Choosing moments to bound the energy of a C₁₂H₁₂ non-Kekulé diradical with one square in the Hubbard model

The molecule is C₁₂H₁₂, with the SMILES [CH2]C1=CC([CH2])=C1C=CC(=C)C=C. Its 12 carbons, numbered in that order, have one π orbital each, and the 12 bonds are 1–2–3–4–5, 6–7–8–9–10, 11–12, 2–6, 4–6 and 9–11. The Hamiltonian is H = −t Σ hᵢⱼ + U Σ nᵢ↑nᵢ↓, where hᵢⱼ = Σσ (c†ᵢσ cⱼσ + h.c.) hops along a bond. Here t = 1 and U = 1, so energies are in units of t.

E₀ is the lowest energy of this finite lattice model with 12 π electrons. Which of 10 families of constraints raise a lower bound on it most?

Bounds are rounded outwards (lower ones down, upper ones up), and in the table of candidates, shares between 1.5% and 2% are rounded down. Unless stated otherwise, gaps and percentages come from the printed numbers.

The Hückel levels are ±2.371, ±1.920, ±1.130, ±1, ±0.645 and 0 (twice), so 12 free electrons leave an open shell, with two in the two orbitals at 0, at a total of −14.13. With the interaction, the best determinant found, with Sᶻ = 1, gives E₀ ≤ −11.33952, and a Lanczos vector of spin 1 over 853,776 determinants gives E₀ ≤ −11.54833. Their difference, 0.20881, serves as the correlation energy.

A ground state makes the matrix ⟨A†B⟩ positive semidefinite for A, B in any list of operators, and has ⟨A†(Σnᵢ − 12)⟩ = 0, so the least ⟨H⟩ under these conditions is a lower bound. The first list has 1, cᵢσ, nᵢ, nᵢ↑nᵢ↓, cᵢ↑cᵢ↓, the spins Sᵢ and their adjoints. Averaging over spin rotations, particle–hole conjugation and the symmetry (1↔5, 2↔4) leaves 227 unknown moments, and the bound is −14.13103, which up to rounding is no better than dropping the interaction. No state has the optimal moments found. They make atom 11 empty, single and double with probabilities p₀ = 0.000, p₁ = 1.000 and p₂ = 0.000, for which Cauchy–Schwarz limits √(⟨h₉,₁₁⟩² + ⟨h₁₁,₁₂⟩²) to √(8p₁)(√p₀ + √p₂) = 0.00, yet they have √(0.799² + 1.828²) = 1.99.

At atom 2 the equations of motion are
  [c₂↑, H] = −c₁↑ − c₃↑ − c₆↑ + n₂↓c₂↑,
  [n₂↓c₂↑, H] = n₂↓c₂↑ − (n₂↓c₁↑ − S⁻₂c₁↓ + c†₁↓c₂↑c₂↓) − (n₂↓c₃↑ − S⁻₂c₃↓ + c†₃↓c₂↑c₂↓) − (n₂↓c₆↑ − S⁻₂c₆↓ + c†₆↓c₂↑c₂↓).
They suggest some of these 10 candidates, each taken together with adjoints, spin-rotated images and i ↔ j:
- Hubbard operators: nᵢ↓cᵢ↑ on the 12 atoms
- bond hops: c†ᵢσ cⱼσ′ on the 12 bonds
- spin-dressed electrons: Sᶻᵢcⱼ↑ + S⁻ᵢcⱼ↓ on the 12 bonds
- pair-dressed holes: c†ⱼ↓cᵢ↑cᵢ↓ on the 12 bonds
- spin-3/2 operators: S⁺ᵢcⱼ↓ on the 12 bonds
- spin twists: Sᵢ×Sⱼ on the 12 bonds
- distant spin dressings: Sᶻᵢcₖ↑ + S⁻ᵢcₖ↓ on the 14 pairs i, k two bonds apart
- distant charge dressings: nᵢcₖ↑ on the 14 pairs i, k two bonds apart
- two-site density matrices: ρ ⪰ 0 on the 12 bonds
- three-site density matrices: ρ ⪰ 0 on the 16 connected triples

Each round tries every candidate left. The table gives the share of the remaining gap that it closes, and the best is kept. A row ends when its family is kept. We stop after six rounds. Figures for sets whose bounds aren't printed use unrounded values.

candidate | round 1 | round 2 | round 3 | round 4 | round 5 | round 6
Hubbard operators | 86%
bond hops | 71% | 0% | 1.7% | 1.5% | 4% | 1.6%
spin-dressed electrons | 0% | 60%
pair-dressed holes | 52% | 10% | 8% | 6% | 20%
spin-3/2 operators | 0% | 0% | 5% | <0.1% | 0% | 0%
spin twists | 0% | 0% | 0.1% | 0% | 0% | 0%
distant spin dressings | 0% | 42% | 27%
distant charge dressings | 0% | 12% | 2% | 2% | 3% | 5%
two-site density matrices | 36% | 0% | 0% | 0% | 0% | 0%
three-site density matrices | 65% | 7% | 11% | 7%

round | added | moments | largest block | seconds for the kept set | E₀ ≥ | gap/correlation energy
1 | Hubbard operators | 296 | 20 | 0.1 | −11.89947 | 168%
2 | spin-dressed electrons | 523 | 38 | 0.4 | −11.68825 | 67%
3 | distant spin dressings | 968 | 59 | 1.2 | −11.64979 | 49%
4 | three-site density matrices | 1274 | 59 | 3.6 | −11.64284 | 45%
5 | pair-dressed holes | 1691 | 77 | 5.6 | −11.62362 | 36%
6 | distant charge dressings | 2443 | 98 | 14 | −11.62010 | 34%

The spin-dressed electrons work together with the Hubbard operators: they raise the bound by under 0.001 in round 1, but by 0.21122 in round 2. Once the Hubbard operators are in, the gain from bond hops falls from 1.839 to under 0.001. Leaving one family out of the final set multiplies its gap by 2.3 (Hubbard operators), 2.1 (spin-dressed electrons), 1.34 (distant spin dressings), 1.24 (three-site density matrices), 1.27 (pair-dressed holes) and 1.05 (distant charge dressings).

Here are some uncertified moments of the optima found, beside the symmetry-averaged trial state's. Spin correlations are left out where the energy needn't fix them yet.

moment | round 1 | round 2 | round 6 | trial state
⟨n₁↑n₁↓⟩ | 0.123 | 0.150 | 0.158 | 0.167
⟨n₂↑n₂↓⟩ | 0.205 | 0.210 | 0.215 | 0.218
⟨n₃↑n₃↓⟩ | 0.113 | 0.146 | 0.152 | 0.164
⟨n₆↑n₆↓⟩ | 0.152 | 0.186 | 0.190 | 0.199
⟨n₇↑n₇↓⟩ | 0.196 | 0.206 | 0.212 | 0.214
⟨h₁₂⟩ | 1.452 | 1.445 | 1.448 | 1.460
⟨h₂₃⟩ | 0.964 | 0.958 | 0.953 | 0.949
⟨h₂₆⟩ | 0.737 | 0.748 | 0.748 | 0.738
⟨h₆₇⟩ | 1.267 | 1.276 | 1.263 | 1.264
⟨h₇₈⟩ | 1.291 | 1.286 | 1.300 | 1.304
⟨S₁·S₂⟩ | – | −0.270 | −0.269 | −0.267
⟨S₂·S₃⟩ | – | −0.132 | −0.116 | −0.116
⟨S₂·S₆⟩ | – | −0.077 | −0.069 | −0.067
⟨S₆·S₇⟩ | – | −0.206 | −0.195 | −0.195

The mean occupations per one-electron orbital, each rounded on its own, are:

level | round 1 | round 2 | round 6 | trial state
−2.371 | 1.994 | 1.991 | 1.990 | 1.991
−1.920 | 1.992 | 1.988 | 1.988 | 1.988
−1.130 | 1.976 | 1.979 | 1.980 | 1.979
−1.000 | 1.970 | 1.972 | 1.972 | 1.972
−0.645 | 1.932 | 1.957 | 1.960 | 1.961
0.000 | 1.000 | 1.000 | 1.000 | 1.000
0.645 | 0.068 | 0.043 | 0.040 | 0.039
1.000 | 0.030 | 0.028 | 0.028 | 0.028
1.130 | 0.024 | 0.021 | 0.020 | 0.021
1.920 | 0.008 | 0.012 | 0.012 | 0.012
2.371 | 0.006 | 0.009 | 0.010 | 0.009

With the multipliers checked in interval arithmetic, the families kept give −11.62010 ≤ E₀ ≤ −11.54833. For other values of U, here is the bracket with the first list and Hubbard operators, and the share of it that one more family closes.

U | 2 | 4 | 8 | 16
E₀ ≤ | −9.450 | −6.540 | −3.786 | −1.987
E₀ ≥ | −10.154 | −7.702 | −5.018 | −2.837
bond hops | 1% | 3% | 3% | 2%
spin-dressed electrons | 59% | 56% | 57% | 60%
pair-dressed holes | 8% | 6% | 5% | 2%
spin-3/2 operators | 0% | 0% | 0% | 0%
spin twists | 0% | 0% | 0% | 0%
distant spin dressings | 37% | 32% | 24% | 13%
distant charge dressings | 8% | 4% | 1% | 0.2%
two-site density matrices | 0% | 0% | 0% | 0%
three-site density matrices | 13% | 22% | 31% | 38%